Bose–Hubbard model on the triangular lattice at fixed chemical potential: moment bootstrap

Each site of the infinite triangular lattice holds any number of bosons, n = b†b. A site has 6 neighbours.
H = −Σ_⟨ij⟩ (b_i†b_j + h.c.) + 20 Σ n_i(n_i − 1) − 19 Σ n_i.
Bound e, the lowest energy per site over all particle numbers.

Bounds and proved ranges are rounded outwards (lower ends down, upper ends up). Gaps come from the rounded bounds.

For a first lower bound, dropping (b_i − b_j)†(b_i − b_j) ≥ 0 from every bond leaves 20n(n − 1) − 25n on each site. For n = 0, 1, 2, … this convex function starts 0, −25, −10, 45, so e ≥ −25.

Trial states give the upper bounds −19 from mean-field theory, which has n = 1; −19.136 from a product of clusters of 4 sites. A pair gas starts from n = 1 everywhere, with energy −19. Exciting a bond to the normalized first-order correction to its two sites costs Δ = 40, with matrix element τ = 2. Let ψ be the square root of a distribution that excites disjoint bonds with weight y² each, y = 0.049. As ψ ≥ 0 and no off-diagonal element of H is positive, other hops can be dropped, and a bond that is excited with probability w adds at most w(Δ − 2τ/y). The monomer–dimer recursion gives w ≥ 0.002339. With 3 bonds per site that adds at most −0.292, so e ≤ −19.292.

The bootstrap works with the moments of a large periodic lattice's ground state, which stays a ground state when averaged over the space group, complex conjugation and the global phase. Let 1 be a neighbour of site 0, and average over the choices. Then
e = −19⟨n⟩ + 20⟨b†²b²⟩ − 6⟨b₀†b₁⟩.
Minimizing this under constraints that the ground state obeys gives a lower bound. For any operators O, the matrix ⟨O†O′⟩ is positive (positivity), and ⟨[H, O]⟩ = 0 (stationarity). As no O can lower the energy, the matrix G(O, O′) = ½⟨O†[H, O′] + O′†[H, O]⟩ is positive too (stability). For example,
G(b, b) = 19⟨n⟩ − 40⟨b†²b²⟩ + 6⟨b₀†b₁⟩
G(b†, b†) = −19 + 61⟨n⟩ + 40⟨b†²b²⟩ − 6⟨b₀†b₁⟩
G(n, n) = 6⟨b₀†b₁⟩
G(b², b²) = −2⟨b†²b²⟩ − 80⟨b†³b³⟩ + 12⟨b₀†²b₀b₁⟩
G(b†b², b†b²) = −21⟨b†²b²⟩ − 101⟨b†³b³⟩ − 40⟨b†⁴b⁴⟩ + 12⟨b₀†²b₀b₁⟩ + 6⟨b₀†³b₀²b₁⟩
G(b†², b†²) = 4 + 488⟨n⟩ + 482⟨b†²b²⟩ + 80⟨b†³b³⟩ − 24⟨b₀†b₁⟩ − 12⟨b₀†²b₀b₁⟩
G(b, b†b²) = −21⟨b†²b²⟩ − 40⟨b†³b³⟩ + 6⟨b₀†²b₀b₁⟩

The first rung is positivity for the operators 1, b₀², b₀³, and b, b† and n on site 0 and its 6 neighbours. Later rungs add stationarity and stability, which grow with the moments in use, and these groups of operators with their adjoints (not counting any that the first rung has):
hops (12 operators): b_i†b_j, n_j on bonds at site 0
far (24 operators): b within two steps
cubics (62 operators): b_i, n_i b_i, n_i b_j, b_i†b_j² on the hops' bonds
pairs (25 operators): b_i², b_i b_j there
quartics (37 operators): b_i†²b_i², b_i†²b_i b_j, n_i n_j there
integers: ⟨O†(n₀ − m)(n₀ − m − 1)O′⟩ is positive, for m = 0…3 and O of degree 2 or less
Each dual certificate is checked in interval arithmetic. Its residual is controlled by a priori bounds ⟨b†ᵏbᵏ⟩ ≤ 1.7, 1.1, 0.25, 0.12, … for k = 1, 2, …, which follow from G(bᵏ, bᵏ) ≥ 0.

Each row keeps the earlier constraints. Where there was a choice, the first column shows the gap that each candidate would leave, and the best was taken. Gaps to −19.292 are relative to the size of the best trial state's retained hopping energy, which is 0.573.
gap if added | added | moments | largest matrix | e ≥ | gap | seconds (other candidates excluded)
– | first rung | 9 | 8 | −25.313 | 1051% | 0.03
– | stationarity and stability | 14 | 8 | −25.313 | 1051% | 0.03
hops 112%, far 1051%, cubics 127%, pairs 1051%, quartics 635%, integers 996% | hops | 61 | 20 | −19.934 | 112% | 0.08
far 112%, cubics 64%, pairs 102%, quartics 43%, integers 112%* | quartics | 168 | 57 | −19.538 | 43% | 0.2
far 43%, cubics 37%, pairs 42%, integers 40% | cubics | 406 | 57 | −19.503 | 37% | 1
far 23%, pairs 37%, integers 36% | far | 527 | 57 | −19.423 | 23% | 3
pairs 23%, integers 22% | integers | 527 | 57 | −19.418 | 22% | 3
– | pairs | 527 | 57 | −19.417 | 22% | 4
The last rung has 51 stationarity equations. Its gap is 106% without stability, 64%* without quartics, 40% without cubics, 36% without far, 26% without hops, 23% without integers and still 22% without stationarity or without pairs. An asterisk means that the solver stalled short of the optimum, and the entry is the best that was certified with those constraints or some of them.

Some optimal moments of the first and last rungs follow. They are uncertified, and quantities at an optimum use their unrounded values. Extremizing a moment on the last rung, with the energy held below the best trial state's, proves a range for it. A dash marks a first-rung moment that isn't in e.
moment | first rung | last rung | proved range
⟨n⟩ | 1.125 | 1.001 | 0.987 to 1.009
⟨b†²b²⟩ | 0.141 | 0.033 | 0.014 to 0.047
⟨b₀†b₁⟩ | 1.13 | 0.18 | 0.10 to 0.21
⟨n₀n₁⟩ | – | 0.997 | 0.966 to 1.015
⟨b†³b³⟩ | – | 0.0002 | −0.0001 to 0.0011
At the last optimum, G(b, b†b²)² ≤ G(b, b) G(b†b², b†b²) reads 0.129² ≤ 18.8 × 0.437. The bounds leave open whether the density is exactly 1. In all, −19.417 ≤ e ≤ −19.292. Fitted to the last rung's moments, the operator A ≈ b₀ + 16.8n₀b₀ − 0.95 Σ_j b_j + 0.16n₀ Σ_j b_j − 0.96 Σ_j n_j b_j has ⟨A†A⟩ = 0.089 before rounding, against 1.0 for its first term alone, so its square is a nearly tight constraint.

With stationarity, stability, hops, quartics and cubics added, at other chemical potentials:
coefficient of Σ n | e ≥ | trial state's e | ⟨n⟩
1 | −1.53 | −1.27 | 0.35 to 0.67
−9 | −9.62 | −9.29 | 0.86 to 1.01
−29 | −29.84 | −29.35 | 0.99 to 1.35
−39 | −43.53 | −42.55 | 1.30 to 1.79